The vorticity at which a superconducting disc nucleates in a non-uniform field

The linearized Ginzburg–Landau operator H = (−i∇ − A)² acts on the continuum disc r < 1, with ∂ψ/∂r = −2ψ at r = 1. The field is B = 12r², plus a line of 2/3 flux quanta at the centre, where ψ vanishes, so A_φ = (2/3)/r + 3r³. Which angular factor e^(imφ) has the lowest level E, and what is E?

Bounds are rounded outwards (lower ones down, upper ones up). Gaps come from the printed numbers.

The enclosed flux is Φ = 2/3 + 3r⁴ quanta, and sector m has the potential (m − Φ)²/r². Since 2/3 ≤ Φ ≤ 11/3, any m < 0 or m > 4 has a higher potential everywhere than the nearer of those two, and can't be lowest. Put x = r² and write the radial function as r^|m − 2/3| f(x). For f > 0 obeying the boundary conditions, a sector's lowest level lies within the range of Hf/f (Barta). When its numerator and denominator are expanded in x^j(1 − x)^(n − j), with n the larger degree, Hf/f is a weighted mean of the ratios of their coefficients. Numerical solutions suggest separating the sectors at 6.4.

m = 1: Hf = [−12x f″ − 16f′ − (6x − 27x³)f]/3, with f′(1) = −(7/6)f(1).
  f = 19 − 19x + 6x², f′ = −19 + 12x,
  Hf/f = (304 − 450x + 114x² + 477x³ − 513x⁴ + 162x⁵)/(57 − 57x + 18x²).
The ratios are 304/57 ≈ 5.33, 1070/228 ≈ 4.69, 1354/360 ≈ 3.76, 1159/282 ≈ 4.11, 503/111 ≈ 4.53, 94/18 ≈ 5.22, all below 6.4.

m = 0: Hf = [−12x f″ − 20f′ + (12x + 27x³)f]/3, with f′(1) = −(4/3)f(1).
  f = 10 − 10x + 3x², f′ = −10 + 6x,
  Hf/f = (200 − 72x − 120x² + 306x³ − 270x⁴ + 81x⁵)/(30 − 30x + 9x²).
The ratios are 200/30 ≈ 6.67, 928/120 ≈ 7.73, 1592/189 ≈ 8.42, 1514/147 ≈ 10.30, 694/57 ≈ 12.18, 125/9 ≈ 13.89, all above 6.4.

m = 2: Hf = [−12x f″ − 28f′ − (24x − 27x³)f]/3, with f′(1) = −(5/3)f(1).
  f = 11 − 11x + 3x², f′ = −11 + 6x,
  Hf/f = (308 − 504x + 264x² + 225x³ − 297x⁴ + 81x⁵)/(33 − 33x + 9x²).
The ratios are 308/33 ≈ 9.33, 1036/132 ≈ 7.85, 1328/207 ≈ 6.42, 1073/159 ≈ 6.75, 469/60 ≈ 7.82, 77/9 ≈ 8.56, all above 6.4.

m = 3: Hf = [−12x f″ − 40f′ − (42x − 27x³)f]/3, with f′(1) = −(13/6)f(1).
  f = 23 − 21x + 4x², f′ = −21 + 8x,
  Hf/f = (840 − 1382x + 882x² + 453x³ − 567x⁴ + 108x⁵)/(69 − 63x + 12x²).
The ratios are 840/69 ≈ 12.17, 2818/282 ≈ 9.99, 3754/450 ≈ 8.34, 3207/348 ≈ 9.22, 1657/129 ≈ 12.84, 334/18 ≈ 18.56, all above 6.4.

m = 4: Hf = [−12x f″ − 52f′ − (60x − 27x³)f]/3, with f′(1) = −(8/3)f(1).
  f = 11 − 8x, f′ = −8,
  Hf/f = (416 − 660x + 480x² + 297x³ − 216x⁴)/(33 − 24x).
The ratios are 416/33 ≈ 12.61, 1004/108 ≈ 9.30, 996/126 ≈ 7.90, 941/60 ≈ 15.68, 317/9 ≈ 35.22, all above 6.4.

So the ground state has m = 1. Polynomials fitted to flatten Hf/f about the numerical energies, checked exactly, for it and for m = 2, which lies about 2.97 higher:
degree | E ≥ | E ≤ | m = 2 level ≥ | ≤ | E's gap/splitting | seconds
3 | 4.48 | 4.79 | 7.26 | 7.98 | 0.10 | 0.01
4 | 4.587 | 4.648 | 7.53 | 7.64 | 0.021 | 0.02
6 | 4.61990 | 4.62057 | 7.58695 | 7.58785 | 2.3e-4 | 0.02
8 | 4.620221 | 4.620233 | 7.5873898 | 7.5873973 | 4.0e-6 | 0.03

The candidate sectors' lowest levels are about 9.085 (m = 0), 4.620 (m = 1), 7.587 (m = 2), 11.787 (m = 3) and 17.685 (m = 4).

The lowest sector as B is scaled, with the flux line fixed:
factor | m | lower | upper
0.3 | 1 | 3.8253 | 3.8254
0.55 | 1 | 3.9512 | 3.9513
0.85 | 1 | 4.3421 | 4.3422
1 | 1 | 4.6202 | 4.6203
1.1 | 1 | 4.8304 | 4.8305